Quantum Max Cut on a graph with 7 vertices and 10 edges

On 7 qubits, hᵢⱼ = (1 − SWAPᵢⱼ)/2 projects on a singlet. Bound the top eigenvalue λ of Σ hᵢⱼ over the 10 edges 1–2, 1–4, 2–3, 2–6, 2–7, 3–4, 4–5, 4–6, 5–6, 6–7.

Bounds are rounded outwards (lower ones down, upper ones up). Percentages come from the printed bounds, and the share of λ that the matching achieves is rounded down.

Any state's score bounds λ from below. A maximum cut, {1,3,5,6,7} | {2,4}, misses 5–6, 6–7, and scores 8/2 as a product state. Singlets on the matching 1–2, 4–5, 6–7 leave 1/4 on the other edges, and score 3 + 7/4 = 4.75.

From above, a star of d edges has Σh ≤ (d+1)/2, so the positive parts of 2⟨h⟩ − 1 form a fractional matching. Its dual, yᵢ + yⱼ ≥ 1 with y = 1 on {2,4,6} (0 elsewhere), gives λ ≤ (10 + 3)/2 = 6.5.

Squares of Hermitian operators are nonnegative, and expand by h² = h and {hᵢⱼ, hᵢₖ} = (hᵢⱼ + hᵢₖ − hⱼₖ)/2. Images are under the 4 symmetries generated by (2 4)(5 7) and (1 3).
  (3 − 2(h₁₂ + h₁₄))² = 9 − 6(h₁₂ + h₁₄) − 2h₂₄, weight 1, 2 images
  (3 − 2(h₂₆ + h₂₇ + h₆₇))² = 9 − 6(h₂₆ + h₂₇ + h₆₇), weight 1, 2 images
The weighted sum is ≥ 0, with constant 2×9 + 2×9 = 36. Dropping non-edges, each coefficient of −h should reach 6:
  1–2, 1–4, 2–3, 3–4: 6
  2–6, 4–6: 6
  2–7, 4–5: 6
  5–6, 6–7: 6
So λ ≤ 36/6 = 6.

Diagonalization certifies 5.64666 ≤ λ ≤ 5.64667. Measured from the lower end, the stars are 15% off and these squares 6.3%. At level k of a hierarchy, a semidefinite program finds the best sum of squares of degree-k polynomials in Paulis or swaps:
  Pauli level 1 (10 moments): λ ≤ 7.7501, 37% off
  swap level 1 (47 moments): λ ≤ 5.7195, 1.3% off
  Pauli level 2 (47 moments): λ ≤ 5.6535, 0.12% off
  swap level 2 (81 moments, 0.3 s): λ ≤ 5.64667, <0.001% off

Uncertified ⟨h⟩ at swap level 1 (in brackets, the top eigenstate), for one edge of each symmetry class: 0.71 (0.72) on 1–2, 0.32 (0.28) on 2–6, 0.42 (0.37) on 2–7, 0.71 (0.73) on 5–6.

Total spin 7/2 scores 0. For each lower total spin S, the top eigenvalue, and its bound from swap level 1 with ⟨hS²⟩ = S(S+1)⟨h⟩ imposed:
  S = 5/2, irrep [6,1], dimension 7 − 1 = 6: 3; bound 3.001
  S = 3/2, irrep [5,2], dimension 21 − 7 = 14: x/2 ≈ 5.043, where x⁴ − 26x³ + 235x² − 858x + 1076 = 0; bound 5.061
  S = 1/2, irrep [4,3], dimension 35 − 21 = 14: x/2 ≈ 5.647, where x⁴ − 30x³ + 319x² − 1408x + 2160 = 0; bound 5.691
Only S = 1/2 has a bound reaching λ.

By the printed squares alone, the matching achieves 4.75/6 ≥ 79.1% of λ.